Quantum Max Cut on a triangle-free graph with 6 vertices and 6 edges

On 6 qubits, hᵢⱼ = (1 − SWAPᵢⱼ)/2 projects on a singlet. Bound the top eigenvalue λ of Σ hᵢⱼ over the 6 edges 1–2, 2–3, 2–6, 3–4, 4–5, 5–6.

Bounds are rounded outwards (lower ones down, upper ones up). Percentages come from the printed bounds, and the share of λ that the matching achieves is rounded down.

Any state's score bounds λ from below. A maximum cut, {1,3,5,6} | {2,4}, misses 5–6, and scores 5/2 as a product state. Singlets on the matching 1–2, 3–4, 5–6 leave 1/4 on the other edges, and score 3 + 3/4 = 3.75.

From above, a star of d edges has Σh ≤ (d+1)/2, so the positive parts of 2⟨h⟩ − 1 form a fractional matching. Its dual, yᵢ + yⱼ ≥ 1 with y = 1 on {2,3,5} (0 elsewhere), gives λ ≤ (6 + 3)/2 = 4.5.

Squares of Hermitian operators are nonnegative, and expand by h² = h and {hᵢⱼ, hᵢₖ} = (hᵢⱼ + hᵢₖ − hⱼₖ)/2. Images are under (3 6)(4 5).
  (5 − 3h₁₂ − 2(h₂₃ + h₂₆))² = 25 − 15h₁₂ − 11(h₂₃ + h₂₆) − 3(h₁₃ + h₁₆) − 2h₃₆, weight 12
  (9 − 5h₂₃ − 7h₃₄)² = 81 − 47.5h₂₃ − 59.5h₃₄ − 17.5h₂₄, weight 1, 2 images
  (4 − 3h₃₄ − 2h₄₅)² = 16 − 12h₃₄ − 9h₄₅ − 3h₃₅, weight 10, 2 images
The weighted sum is ≥ 0, with constant 12×25 + 2×81 + 2×10×16 = 782. Dropping non-edges, each coefficient of −h should reach 180:
  1–2: 12×15 = 180
  2–3, 2–6: 12×11 + 47.5 = 179.5, short by 0.5 each
  3–4, 5–6: 59.5 + 10×12 = 179.5, short by 0.5 each
  4–5: 2×10×9 = 180
Since h ≤ 1, λ ≤ (782 + 2)/180 < 4.3556.

Diagonalization certifies 3.99999 ≤ λ ≤ 4.00001. Measured from the lower end, the stars are 13% off and these squares 8.9%. At level k of a hierarchy, a semidefinite program finds the best sum of squares of degree-k polynomials in Paulis or swaps:
  Pauli level 1 (9 moments): λ ≤ 5.2839, 32% off
  swap level 1 (34 moments): λ ≤ 4.0183, 0.46% off
  Pauli level 2 (34 moments): λ ≤ 4.00001, <0.001% off
  swap level 2 (43 moments, 0.1 s): λ ≤ 4.00001, <0.001% off

Uncertified ⟨h⟩ at swap level 1 (in brackets, the top eigenstate), for one edge of each symmetry class: 0.91 (0.93) on 1–2, 0.42 (0.40) on 2–3, 0.90 (0.93) on 3–4, 0.47 (0.40) on 4–5. The relaxation puts 4.030 on the 10 pairs within {2…6}, where a total spin ≥ 1/2 allows (5 − 1)(5 + 3)/8 = 4. That constraint alone gives 4.0122, closing 33% of the gap.

Total spin 3 scores 0. For each lower total spin S, the top eigenvalue, and its bound from swap level 1 with ⟨hS²⟩ = S(S+1)⟨h⟩ imposed:
  S = 2, irrep [5,1], dimension 6 − 1 = 5: x/2 ≈ 2.151, where x² − 5x + 3 = 0; bound 2.152
  S = 1, irrep [4,2], dimension 15 − 6 = 9: x/2 ≈ 3.634, where x⁴ − 17x³ + 100x² − 239x + 191 = 0; bound 3.649
  S = 0, irrep [3,3], dimension 20 − 15 = 5: 4; bound 4.001
Only S = 0 has a bound reaching λ.

By the printed squares alone, the matching achieves 3.75/4.3556 ≥ 86.0% of λ.